A renormalized lower bound for the spin-½ XXZ chain with a field along z

Each site n ∈ ℤ has a spin Sₙ of length ½ (ħ = 1), and

H = Σₙ [SˣₙSˣₙ₊₁ + SʸₙSʸₙ₊₁ + 3 SᶻₙSᶻₙ₊₁ − 1.5 Sᶻₙ].

Bound the ground-state energy per site, e, by consistent marginals that a matrix-product tensor compresses.

Bounds are rounded outwards (lower ones down, upper ones up). Gaps come from the printed numbers.

Turning every second spin by π about z makes the summand −SˣₙSˣₙ₊₁ − SʸₙSʸₙ₊₁ + 3 SᶻₙSᶻₙ₊₁ − 1.5 Sᶻₙ, and all below is in that frame. Take the matrix-product state with A(↑) = [[9, 6], [−6, −1]] and A(↓) = [[−7, 6], [−6, 4]]. On the entries 11, 12, 22 of a symmetric M, its transfer map M → ΣAMAᵀ is [[130, 24, 72], [−12, −109, 18], [72, −36, 17]], with leading eigenvalue 164.96. Contracting with the left and right fixed points [[0.671, 0.008], [0.008, 0.329]] and [[0.671, −0.008], [−0.008, 0.329]] (shown rounded) gives ⟨SˣₙSˣₙ₊₁⟩ = 0.096109, ⟨SʸₙSʸₙ₊₁⟩ = 0.098854, ⟨SᶻₙSᶻₙ₊₁⟩ = −0.175316 and ⟨Sᶻₙ⟩ = 0.056855, so e ≤ −0.8061. Bond dimension χ = 48 gives e ≤ −0.8367. The best product state found has −0.7500, which puts the correlation energy at about 0.0867. Gaps to −0.8367, in brackets below, are fractions of that.

Minimizing the energy over density matrices of a window whose left and right marginals agree gives e ≥ −1.25001 on 2 sites (477%), −0.921 on 3 (97%), −0.891 on 4 (63%), −0.853 on 5 (19%), −0.850 on 6 (15%), −0.8467 on 7 (12%) and −0.8447 on 8 (9.2%), the last in 15 s.

Beyond six sites, keep only ω = (1⊗W⊗1)ρ(1⊗W⊗1)ᵀ, of side 4χ², where W sends the inner spins to the product of their matrices: ↑↑ → [[45, 48], [−48, −35]], ↑↓ → [[−99, 78], [48, −40]], ↓↑ → [[−99, −48], [−78, −40]], ↓↓ → [[13, −18], [18, −20]], and so on. If R and L multiply in one more spin's matrix on the right and on the left, the next length's ω′ ⪰ 0 has tr_right ω′ = (1⊗R)ω(1⊗R)ᵀ and tr_left ω′ = (L⊗1)ω(L⊗1)ᵀ. The state is also averaged over the rotation by π about z, which the six-site ρ must respect. The true state meets all these conditions whatever the tensor, so each entry below is a lower bound on e. A column ends when it stalls, closes the gap or grows costly.

sites | side of ρ | the tensor above | a χ = 3 tensor with energy −0.819 | a χ = 4 tensor with energy −0.8344
8 | 256 | −0.8454 (10%), 0.09 s | −0.8447 (9.2%), 0.5 s | −0.8447 (9.2%), 3 s
12 | 4096 | −0.8435 (7.8%), 0.1 s | −0.8416 (5.7%), 1 s | −0.8413 (5.3%), 12 s
16 | 65536 | −0.8429 (7.2%), 0.2 s | −0.8400 (3.8%), 2 s | −0.8392 (2.9%), 25 s
24 | 2²⁴ | −0.8427 (6.9%), 0.5 s | −0.8393 (3.0%), 4 s | −0.8380 (1.5%), 42 s
32 | 2³² | −0.8427 (6.9%), 1 s | −0.8393 (3.0%), 5 s | not run

Compression leaves a gap of 0.0013 at best in this table, 6.2 times smaller than the 0.0080 of eight full sites. A random χ = 2 tensor gives −0.8440 (8.4%) on 12 sites. Altogether −0.8380 ≤ e ≤ −0.8367. The lower bound comes from the table's entry for 24 sites and χ = 4, and the upper from the state with χ = 48, by separate certificates that are not printed.

uncertified mean, in the turned frame | optimum on 24 sites, χ = 4 | a trial state of large χ
SˣₙSˣₙ₊₁ | 0.1038 | 0.1008
SʸₙSʸₙ₊₁ | 0.1038 | 0.1008
SᶻₙSᶻₙ₊₁ | −0.1913 | −0.1948
Sᶻₙ | 0.0377 | 0.0339